Jaynes–Cummings–Hubbard model on the Cairo pentagonal lattice at filling 1

Each site of the infinite Cairo pentagonal lattice holds any number of photons a, and one two-level atom with lowering operator σ, so that n = a†a + σ†σ counts excitations. An A site (1/3 of all) has 4 AB bonds, and a B site has 2 AB bonds and 1 BB bond.
H = −Σ_AB K_ij − ½ Σ_BB K_ij + Σ u_i, with K_ij = a_i†a_j + h.c. and u = −20(a†σ + σ†a).
Bound e, the lowest energy per site at mean density ⟨n⟩ = 1.

Bounds and percentage ranges are rounded outwards (lower ends down, upper ends up), and the tail's coefficients down. Gaps and other percentages come from the printed numbers.

Anderson's bound writes H as a sum of overlapping cluster Hamiltonians h, each at least its lowest level. A chemical potential handles the density: replacing u by v = u + 14n shifts e by 14. Each h conserves N = Σ n, so small N can be diagonalized (levels at or near the minimum are rounded down, to certified floors). For the tail of large N, h is bounded by a sum of one-site floors, since ±K_ij ≤ n_i + n_j, and a tangent to the lower polariton, −20√n, gives u ≥ −15 − (20/3)n.
An AB bond, from A to B, has h = −K₁₂ + ¼v₁ + 0.4v₂. For N = 0…6 the lowest levels are 0, −2.644, −4.2592, −3.789, −2.868, −1.666, −0.268. For whole n the floor is (5/6)n − 3.75 ≥ 0.82n − 3.75 on A and (29/15)n − 6 ≥ 0.82n − 6 on B, so h ≥ 0.82N − 9.75, which is at least −4.01 from N = 7 on.
A BB bond has h = −½K₁₂ + 0.2(v₁ + v₂). For N = 0…3 the lowest levels are 0, −1.458, −2.549, −2.08. For whole n the floor is (29/30)n − 3 ≥ 0.96n − 3 on each end, so h ≥ 0.96N − 6, which is at least −2.16 from N = 4 on.
So e ≥ −14 + 4/3 × (−4.2592) + 1/3 × (−2.549) ≥ −20.529.

For the star of bonds around an A site, let h be 0.74u + 11.74n at the centre, plus the mean of 0.62u + 11.8n − 2.24K over its 4 AB neighbours. For N = 0…8 the lowest levels are 0, −3.197, −3.581, −3.86, −4.031, −4.0688, −3.056, −1.883, −0.592, and none is below 0.795 from there to N = 12. For whole n the floor is (137/30)n − 11.1 ≥ 1.32n − 11.1 on the centre and (407/300)n − 2.325 ≥ 1.32n − 2.325 on each of 4 tips, so h ≥ 1.32N − 20.4, which is at least −3.24 from N = 13 on.
For the star of bonds around a B site, let h be 0.64u + 9.91n at the centre, plus the mean of 0.13u + 2.525n − 0.88K over its 2 AB neighbours, plus 0.05u + 0.98n − 0.25K for its BB neighbour. For N = 0…7 the lowest levels are 0, −2.949, −3.09, −3.163, −3.173, −2.755, −2.273, −1.742, and none is below −1.172 from there to N = 24. For whole n the floor is (677/150)n − 9.6 ≥ 0.375n − 9.6 on the centre, 0.38916n − 0.975 ≥ 0.375n − 0.975 on each of 2 tips and (119/300)n − 0.75 ≥ 0.375n − 0.75 on one tip, so h ≥ 0.375N − 12.3, which is at least −2.925 from N = 25 on.
The stars add up to H with u replaced by u + 16.79n, so e ≥ −16.79 + 1/3 × (−4.0688) + 2/3 × (−3.173) ≥ −20.262.

Trial states bound e from above. The best Gutzwiller product of one-site states that was found has n = 1. On-site energy −20 and hopping 0 give e ≤ −20.000. Products of clusters of 2 sites, holding 1/4 of the AB bonds and 1/2 of the BB bonds, give −20.046. Those of 4 sites, holding 9/16 of the AB bonds, give −20.094. A pair gas starts from n = 1 everywhere, each site in its lowest state, with energy −20. Exciting a bond to the normalized first-order correction to its two sites costs Δ = 200/17, with matrix element τ = 1.213 and 0.6063 on AB and BB bonds. Let ψ be the square root of a distribution that excites disjoint bonds with weight y² each, y = 0.098 and 0.049. As ψ ≥ 0 and no off-diagonal element of H is positive, other hops can be dropped, and a bond that is excited with probability w adds at most w(Δ − 2τ/y). The monomer–dimer recursion gives w ≥ 0.009145 and 0.002308. With 4/3 and 1/3 bonds per site that adds at most −0.168, so e ≤ −20.168.

In the table, a cluster's bonds first have equal weights within a class, each with its share of its ends. Then each u, n and bond gets its own weight. The chemical potential is optimized for every entry. Sectors up to the listed N (lower for a row's smaller clusters) are certified one by one, on symmetric states, which hold the lowest level by Perron–Frobenius. An asterisk means that the tail's floor is reached, so a higher N could do better. Gaps from the reweighted bounds to −20.168 are relative to T = 0.321, the size of the retained hopping energy in the pair gas.
clusters | sites | N ≤ | states in the largest sector | e ≥ (equal) | e ≥ (reweighted) | gap | seconds
bonds | 2, 2 | 18 | 72 | −20.529 | −20.527 | 112% | 0.3
pairs of adjacent bonds of one class + BB bonds | 3, 3, 2 | 23 | 1082 | −20.403 | −20.372 | 64% | 4
stars | 5, 4 | 27 | 36742 | −20.290 | −20.262* | 29% | 32
pentagons | 5 | 18 | 71228 | −20.308 | −20.297 | 40% | 24

For the stars, leaving the weights of n, of u or of the bonds unoptimized gives −20.280, −20.290 or −20.264. With all weights free, also making equivalent sites agree on every P(n) up to n = 4 gives −20.258. Thus −20.258 ≤ e ≤ −20.168, and the Gutzwiller bound is too high by 52% to 81% of T.

With the hopping scaled by s, using reweighted pairs of adjacent bonds of one class + BB bonds:
s | e ≥ | Gutzwiller e ≤
1/4 | −20.021 | −20.000
1/2 | −20.087 | −20.000
3/4 | −20.203 | −20.000
5/4 | −20.594 | −20.070
3/2 | −20.866 | −20.277
2 | −21.534 | −20.927
As e is concave in s, the true hopping energy at s = 1 is at least (−21.534 + 20.168)/1 = −1.366 and at most (−20.168 + 20.021)/0.75 = −0.196.